Weighted cluster bounds for the t–J–V model on the fluorite net at n = 7/9

Spin-½ electrons move on an infinite three-dimensional lattice with sites A, B and C in each cell, and the operators c are projected so that no site is doubly occupied. Each cell's bonds, with the far end's cell offset in brackets, are A–B, A–C, A–C(1,0,0), B–A(1,0,0), A–C(0,1,0), B–A(0,1,0), A–C(0,0,1), B–A(0,0,1). Coordination numbers are 8 for A, and 4 for B and C.

  H = Σ_bonds [−t T_ij + V n_i n_j + J(S_i·S_j − (1/4) n_i n_j)],

with T_ij = Σ_σ (c†_iσ c_jσ + h.c.), n_i = n_i↑ + n_i↓ and S_i the spin at i. Here t = 1, V = 3 and J = 1. There are n = 7/9 electrons per site, or 7/3 per cell, and e is the ground-state energy per site. How well do clusters of 2 to 10 sites bound e from below?

Bounds are rounded outwards (lower ones down, upper ones up), and levels are rounded down unless marked “about”. Unless stated otherwise, gaps and percentages come from the printed numbers.

Single bonds. Sharing each site's terms equally among its bonds writes H − μ Σ n_i, with μ = 18.9, as a sum of two-site operators h.
  8 per cell (1 = A, 2 = B): h = −T_12 + S_1·S_2 + 2.75 n_1 n_2 − 2.3625 n_1 − 4.725 n_2. With N = 0 to 2 electrons the lowest levels are 0, −5.0915 and −5.0875.
A cell has ⟨Σ n_i⟩ = 7/3, so e ≥ [8 × (−5.0915) + 18.9 × 7/3]/3 ≥ 1.1226.

Upper bounds come from trial states. Uncorrelated sites, filled at random, have energy 1078/243. A Fermi sea with one fixed spin direction on each site in a doubled cell (a net spin of 0.28 per site, densities that differ by up to 0.64 on equivalent sites) gives e ≤ 2.1490. Separate rods holding 2/3 of the bonds, in matrix-product states of bond dimension 50, give e ≤ 2.1774. A gap is the distance from a lower bound to 2.1490, relative to the energy 1078/243 − 2.1490 ≈ 2.2872 gained over the uncorrelated sites.

Anderson's clusters. Averaging a ground state over the lattice's symmetries keeps its energy and gives equivalent terms equal means. The equivalent sites are B ~ C. So if a cluster operator h has the same total coefficient, for each type of term, as one cell of H − μ Σ n_i, then 3e − (7/3)μ = ⟨h⟩, which is at least the lowest level λ of h over all sectors of particle number and Sᶻ. Each bound has its own best μ, and a cluster's means refer to a mixture of the lowest states of h with the right density. The table gives the lower bound on e when each total is shared equally, and when the shares are optimized. Sites are named by position, so B100 is site B of cell (1,0,0).
row | sites | shape | bonds | largest sector | equal weights | optimized | gap | seconds
(a) | A000 B000 C001 | path | 2 | 6 | 1.3492 | 1.3492 | 35% | <0.1
(b) | A000 B000 A001 | path | 2 | 6 | 1.1851 | 1.1851 | 42% | <0.1
(c) | A000 B000 A001 C001 | 4-ring | 4 | 12 | 1.6499 | 1.6499 | 22% | <0.1
(d) | A000 B000 A001 A010 | star | 3 | 12 | 1.4711 | 1.4711 | 30% | <0.1
(e) | A000 B000 A001 C001 A010 | 4-ring, one dangling site | 5 | 30 | 0.8744 | 1.6934 | 20% | 0.1
(f) | A000 B000 A001 A010 A100 | star | 4 | 30 | 1.6735 | 1.6735 | 21% | <0.1
(g) | A000 B000 A001 C001 A010 C010 | two 4-rings | 7 | 90 | 1.3893 | 1.7933 | 16% | 0.2
(h) | A000 B000 A001 C001 A010 A100 | 4-ring, two dangling sites | 6 | 90 | 0.9724 | 1.7541 | 17% | 0.2
(i) | A000 B000 A001 C001 A010 C010 C011 | three 4-rings | 9 | 210 | 1.7974 | 1.8253 | 14% | 0.2
(j) | A001 B001 A002 A010 A011 C011 A101 | 4-ring, three dangling sites | 7 | 210 | 0.9782 | 1.7560 | 17% | 0.6
(k) | A000 B000 A001 C001 A010 C010 C011 A100 | three 4-rings, one dangling site | 10 | 560 | 0.9747 | 1.8668 | 12% | 0.7
(l) | A011 B011 A012 A021 A101 A110 A111 C111 | 4-ring, four dangling sites | 8 | 560 | 1.1195 | 1.7670 | 17% | 0.4
(m) | A000 B000 A001 C001 A010 C010 A100 C101 C110 | four 4-rings | 12 | 1680 | 1.7861 | 1.8636 | 12% | 1
(n) | A010 B010 A011 B011 A020 A101 A110 A111 C111 | two 4-rings, three dangling sites | 10 | 1680 | 0.8084 | 1.8502 | 13% | 8
(o) | A001 B001 B010 A011 C011 B100 A101 C101 A110 C111 | five 4-rings | 14 | 4200 | 1.5535 | 1.8792 | 12% | 3
(p) | A010 B010 A011 B011 A020 A021 A101 A110 A111 C111 | two 4-rings, four dangling sites | 11 | 4200 | 0.8580 | 1.8550 | 13% | 22
With equal weights (e), (g), (h), (j), (k), (l), (m), (n), (o) and (p) each lose to some smaller cluster. Optimized, (i) with 7 sites beats every equal-weight row.

Number the sites as listed, from 1. Row (e) has bonds 12 14 23 25 34. Its optimized weights, at μ = 18.96, round to
  h = −5.78(T_12 + T_23)/2 − 1.36(T_14 + T_34)/2 − 0.86 T_25 + 3.46(S_1·S_2 + S_2·S_3)/2 + 4.3(S_1·S_4 + S_3·S_4)/2 + 0.24 S_2·S_5 + 9.7(n_1 n_2 + n_2 n_3)/2 + 1.57(n_1 n_4 + n_3 n_4)/2 + 10.73 n_2 n_5 − 8.46(n_1 + n_3)/2 − 10.5 n_5 − 34.23 n_2 − 3.69 n_4.
With 0, 1, 2, … electrons the lowest levels are about 0.00, −34.81, −38.80, −39.160, −39.162, −38.77. The proved minimum gives e ≥ [−39.1622 + 18.96 × 7/3]/3 = 1.6926. A separate certificate, not shown, has less rounded coefficients, and its own minimum over all particle numbers gives 1.6934.

Row (g) has bonds 12 14 16 23 25 34 56. Its optimized weights, at μ = 19.41, round to
  h = −2.19 T_12 − 2.02(T_14 + T_16)/2 − 2.49(T_23 + T_25)/2 − 1.3(T_34 + T_56)/2 + 2.4 S_1·S_2 + 4.48(S_1·S_4 + S_1·S_6)/2 + 0.52(S_2·S_3 + S_2·S_5)/2 + 0.6(S_3·S_4 + S_5·S_6)/2 + 6.37 n_1 n_2 − 1.05(n_1 n_4 + n_1 n_6)/2 + 15.4(n_2 n_3 + n_2 n_5)/2 + 1.28(n_3 n_4 + n_5 n_6)/2 − 2.98 n_1 − 16.43(n_3 + n_5)/2 − 30.1 n_2 − 8.72(n_4 + n_6)/2.
The levels are about 0.00, −30.42, −35.22, −39.67, −39.910, −39.910, −39.59. The proved minimum gives e ≥ [−39.9105 + 19.41 × 7/3]/3 ≥ 1.7931. A separate certificate with less rounded coefficients gives 1.7933.

Row (k) has bonds 12 14 16 23 25 28 34 37 56 57. In its certificate, at μ = 19.14, h is the sum over rows of the coefficient times the average of the operators.
operators | equal share | mean at equal shares (uncertified) | optimized coefficient, rounded
T_ij, total −8:
  T_12, T_23, T_25 | 3/10 | 0.17 | −5.59
  T_14, T_16, T_34, T_37, T_56, T_57 | 3/5 | 0.15 | −1.4
  T_28 | 1/10 | 0.01 | −1.01
S_i·S_j, total 8:
  S_1·S_2, S_2·S_3, S_2·S_5 | 3/10 | −0.03 | 2.55
  S_1·S_4, S_1·S_6, S_3·S_4, S_3·S_7, S_5·S_6, S_5·S_7 | 3/5 | −0.06 | 5.3
  S_2·S_8 | 1/10 | −0.70 | 0.15
n_i n_j, total 22:
  n_1 n_2, n_2 n_3, n_2 n_5 | 3/10 | 0.14 | 14.08
  n_1 n_4, n_1 n_6, n_3 n_4, n_3 n_7, n_5 n_6, n_5 n_7 | 3/5 | 0.15 | 1.07
  n_2 n_8 | 1/10 | 0.97 | 6.85
n_i on A, total −19.14:
  n_1, n_3, n_5 | 3/4 | 0.15 | −12.42
  n_8 | 1/4 | 1.00 | −6.72
n_i on B and C, total −38.28:
  n_2 | 1/4 | 0.97 | −34.59
  n_4, n_6, n_7 | 3/4 | 0.99 | −3.69
The levels are about 0.00, −34.96, −36.39, −37.62, −38.87, −39.060, −39.058, −38.91, −38.64. The proved minimum gives e ≥ [−39.0601 + 19.14 × 7/3]/3 ≥ 1.8666. A separate certificate with less rounded coefficients gives 1.8668. Equal weights let ⟨n_8⟩ exceed ⟨n_1⟩ by 0.85, and the optimum brings both to about 0.38.

Reweighting (k) gains 0.8921, or 76% of its gap at equal weights. By the unrounded bounds of separate runs, reweighting only n_i gives 94% of that gain, only n_i n_j gives 91%, only S_i·S_j gives 17% and only T_ij gives 14%. Reweighting all but n_i gives 95%, all but n_i n_j gives 98%, all but S_i·S_j gives 98% and all but T_ij gives 98%.

The gap 0.2822 of (k) splits among the terms of H by the difference of their uncertified means:
term | coefficient per site | mean in the bound | in the best trial state | part of the gap
T_ij | −8/3 | 0.1620 | 0.0536 | 0.289
S_i·S_j | 8/3 | −0.1425 | −0.0803 | 0.166
n_i n_j | 22/3 | 0.3653 | 0.3417 | −0.173

Result: 1.8792 ≤ e ≤ 2.1490, a gap of 12%. The lower bound comes from row (o), by a separate certificate that is not shown.